A spin-4 Bose gas with collision energies 4, 2, 0, 1, 3: bounds for all particle numbers

N bosons of spin f = 4 share one spatial mode, so each has 9 states. With n_F the number of pairs of total spin F = 0, 2, 4, 6, 8,
H = 4 n₀ + 2 n₂ + n₆ + 3 n₈.
Bound the ground-state energy E_N for every N, and the energy per pair e = lim 2E_N/N².

Bounds are rounded outwards (lower ones down, upper ones up). Pair fractions are rounded to sum to 1.

The energy per pair is linear in the fractions x_F of pairs with each F, and any condensate bounds it from above. In one Zeeman state the x_F are squared Clebsch–Gordan coefficients, and the energies are about 3 for |4⟩, 2.067 for |3⟩, 1.547 for |2⟩, 1.820 for |1⟩ and 2.077 for |0⟩. The lowest has x = (0, 0, 45/143, 14/55, 28/65). Among all superpositions of two Zeeman states, the following have the two lowest interior minima. The state √p |4⟩ + √(1 − p) |−2⟩ has 3 p² + (1106/715) (1 − p)² + (434/429) p(1 − p), which is at most 1.241 at p = 0.294. The state √p |4⟩ + √(1 − p) |−1⟩ has 3 p² + (5465/3003) (1 − p)² + (482/429) p(1 − p), which is 3166/2275 ≤ 1.392 at p = 17/50. Varying all 9 amplitudes gives e ≤ 1.223, with x ≈ (0, 0.0462, 0.4262, 0.2263, 0.3013).

For k = 1, …, 8, the rank-k multipole's square, N + 2 Σ R_k(F) n_F with the 6j symbol R_k(F) = 9{4 4 F; 4 4 k}, isn't negative. So G_k = Σ R_k(F) x_F ≥ −1/(N − 1), which tends to 0. Minimizing over the x_F under such conditions bounds e from below. Start from e ≥ 0 at x₄ = 1, and each time impose the violated one that gains most. Bounds come from the unrounded minima.
1. G₁ = (−20 x₀ − 17 x₂ − 10 x₄ + x₆ + 16 x₈)/20 is −0.5 there. Imposing G₁ ≥ 0 gives e ≥ 0.909, at x₄ = 1/11 and x₆ = 10/11. In its place, G₂ (which was −0.15) would give 0.413, G₅ (which was −0.29) would give 0.407 and G₄ (which was −0.23) would give 0.393.
2. G₂ = (1540 x₀ + 883 x₂ − 230 x₄ − 791 x₆ + 784 x₈)/1540 is −37/77 there. Imposing G₂ ≥ 0 gives e ≥ 1.110, at x₄ = 224/429, x₆ = 16/99 and x₈ = 37/117. In its place, G₃ (which was −0.097) would give 0.958.
3. G₅ = (−572 x₀ + 247 x₂ − 166 x₄ + 241 x₆ + 16 x₈)/572 is −0.0746 there. Imposing G₅ ≥ 0 gives e ≥ 1.222, at x₂ ≈ 0.046, x₄ ≈ 0.426, x₆ ≈ 0.226 and x₈ ≈ 0.302. In its place, G₄ (which was −0.033) would give 1.173.
All 8 now hold. As Σ x_F = 1,
4 x₀ + 2 x₂ + x₆ + 3 x₈ = 6119/5005 + (241/231) G₁ + (23/13) G₂ + (158/105) G₅ + (17799/5005) x₀,
so for every N, (6119/5005) N(N − 1) − (21608/5005) N ≤ 2E_N ≤ 1.223 N(N − 1).

Before rounding, the two sides agree within 10⁻⁵, so no condensate beats the best one found by more than that, while the mean over all pair states is 26/15. Unrounded, the best condensate has G₁ ≈ 0, G₂ ≈ 0, G₃ ≈ 0.23, G₄ ≈ 0.0047, G₅ ≈ 0, G₆ ≈ 0.18, G₇ ≈ 0.19, G₈ ≈ 0.067.

At finite N, the bounds on E_N are:
N | ≥ (same certificate) | ≥ (linear program at this N) | ≤ (diagonalization) | ≤ (condensate)
6 | 5.3 | 9.1 | 11.2 | 18.4
8 | 16.9 | 21.0 | 25.9 | 34.3
9 | 24.5 | 28.6 | 33.5 | 44.1
12 | 54.7 | 58.1 | 66.9 | 80.8
16 | 112.1 | 113.1 | 129.7 | 146.8